Frustrating spins 1/2 on a 12-site fragment of the kagome lattice

All 12 sites have spin s = 1/2. H = Σ J Sᵢ·Sⱼ over 16 bonds:
J = 1 on 1–4, 2–5, 3–4, 4–7, 5–6, 5–7, 7–8, 8–9, 9–10, 9–11, 11–12
J = x on 1–3, 2–6, 4–5, 7–9, 10–11
As x rises from 0, bound the first point x* at which the ground state's total spin changes.

Bounds are rounded outwards (lower ones down, upper ones up), and the intercepts and slopes of the states' lines are rounded up. Percentages come from the printed bounds.

Write H = A + xB. For x ≤ 0, Lieb–Mattis applies to the sublattices {1,2,3,6,7,9,12} and {4,5,8,10,11}, of spins 7×1/2 = 7/2 and 5×1/2 = 5/2, so S = 1. Let E be the lowest energy with S = 1, and F that of the other 6 sectors. Certified diagonalization (<0.1 s) gives, at x = 0:
S | multiplets | energy ≥ | slope ⟨B⟩ ≤
0 | 132 | −4.644 | 0.812
1 | 297 | −4.715 | 0.920
2 | 275 | −4.294 | 0.863
3 | 154 | −3.425 | 0.904
4 | 54 | −1.759 | 1.054
The 2 sectors left out have energy ≥ 0.296.

Split B into solvable pieces:
  S₁·S₃ ≥ −(1/2)×(1/2 + 1) = −0.75; likewise S₂·S₆
  S₄·S₅ ≥ −(1/2)×(1/2 + 1) = −0.75
  S₇·S₉ ≥ −(1/2)×(1/2 + 1) = −0.75
  S₁₀·S₁₁ ≥ −(1/2)×(1/2 + 1) = −0.75
So B ≥ −2×0.75 − 0.75 − 0.75 − 0.75 = −3.75. By Weyl, F ≥ −4.644 − 3.75x while E's state at x = 0 gives E ≤ −4.714 + 0.92x, so x* ≥ 0.07/4.67 ≥ 0.0149.

E and F are concave, so they lie above their chords and below their states' lines ⟨A⟩ + x⟨B⟩. The spin holds while one of E's lines is under F's chords, and has changed once one of F's lines is under E's chords. A coarse scan first finds the spin changed at x = 1, so start there.
x = 1: E ≥ −4.211 with line −3.498 − 0.711x, and F ≥ −4.501 (S = 0) with line −2.249 − 2.249x.
  −4.714 + 0.92x minus F's chord is −0.07 at 0 and 0.707 at 1, so x* ≥ 1×0.07/0.777 ≥ 0.090.
  −2.249 − 2.249x minus E's chord is 2.466 at 0 and −0.287 at 1, so x* ≤ 1×2.466/2.753 ≤ 0.90.
x = 0.5: E ≥ −4.293 with line −4.668 + 0.752x, and F ≥ −4.277 (S = 0) with line −4.596 + 0.64x.
  [0, 0.5] is safe: at worst, at 0.5, −4.292 < −4.277.
  −4.668 + 0.752x minus F's chord is −0.015 at 0.5 and 0.585 at 1, so x* ≥ 0.5 + 0.5×0.015/0.6 ≥ 0.51.
  −2.249 − 2.249x minus E's chord is 0.9195 at 0.5 and −0.287 at 1, so x* ≤ 0.5 + 0.5×0.9195/1.2065 ≤ 0.89.
x = 0.7: E ≥ −4.152 with line −4.607 + 0.652x, and F ≥ −4.159 (S = 0) with line −4.537 + 0.542x.
  −4.668 + 0.752x minus F's chord is −0.015 at 0.5 and 0.0174 at 0.7, so x* ≥ 0.5 + 0.2×0.015/0.0324 ≥ 0.592.
  −4.537 + 0.542x minus E's chord is 0.027 at 0.5 and −0.0056 at 0.7, so x* ≤ 0.5 + 0.2×0.027/0.0326 ≤ 0.666.
x = 0.65: E ≥ −4.185 with line −4.626 + 0.68x, and F ≥ −4.187 (S = 0) with line −4.555 + 0.569x.
  −4.626 + 0.68x minus F's chord is −0.009 at 0.5 and 0.003 at 0.65, so x* ≥ 0.5 + 0.15×0.009/0.012 ≥ 0.612.
  −4.555 + 0.569x minus E's chord is 0.0225 at 0.5 and −0.00015 at 0.65, so x* ≤ 0.5 + 0.15×0.0225/0.02265 ≤ 0.650.
x = 0.63: E ≥ −4.1987 with line −4.633 + 0.6896x, and F ≥ −4.1978 (S = 0) with line −4.562 + 0.5784x.
  [0.5, 0.63] is safe: at worst, at 0.63, −4.1985 < −4.1978.
  −4.633 + 0.6896x minus F's chord is −0.000752 at 0.63 and 0.00224 at 0.65, so x* ≥ 0.63 + 0.02×0.000752/0.002992 ≥ 0.6350.
  −4.562 + 0.5784x minus E's chord is 0.001092 at 0.63 and −0.00104 at 0.65, so x* ≤ 0.63 + 0.02×0.001092/0.002132 ≤ 0.6403.
x = 0.638: E ≥ −4.1932 with line −4.6304 + 0.6855x, and F ≥ −4.1932 (S = 0) with line −4.5595 + 0.5743x.
  −4.6304 + 0.6855x minus F's chord is −0.000735 at 0.63 and 0.000149 at 0.638, so x* ≥ 0.63 + 0.008×0.000735/0.000884 ≥ 0.6366.
  −4.5595 + 0.5743x minus E's chord is 0.0001034 at 0.638 and −0.001205 at 0.65, so x* ≤ 0.638 + 0.012×0.0001034/0.0013084 ≤ 0.6390.
x = 0.637: E ≥ −4.1939 with line −4.6308 + 0.686x, and F ≥ −4.1938 (S = 0) with line −4.5598 + 0.5748x.
  [0.63, 0.637] is safe: at worst, at 0.637, −4.19381 < −4.19380.
  −4.6308 + 0.686x minus F's chord is −0.000018 at 0.637 and 0.000068 at 0.638, so x* ≥ 0.637 + 0.001×0.000018/0.000086 ≥ 0.6372.

So 0.6372 ≤ x* ≤ 0.6390. The width is 0.28% of the lower end, and Weyl's bound reached 2.3% of that end. To first order in x, S = 0 would cross at (−4.644 + 4.715)/(0.92 − 0.812) ≈ 0.657. Classical spins start to cant near 0.500. Further diagonalization finds a ground state with S = 0 at x = 0.641, 1, 1.5, 2, 3, 5 and 10.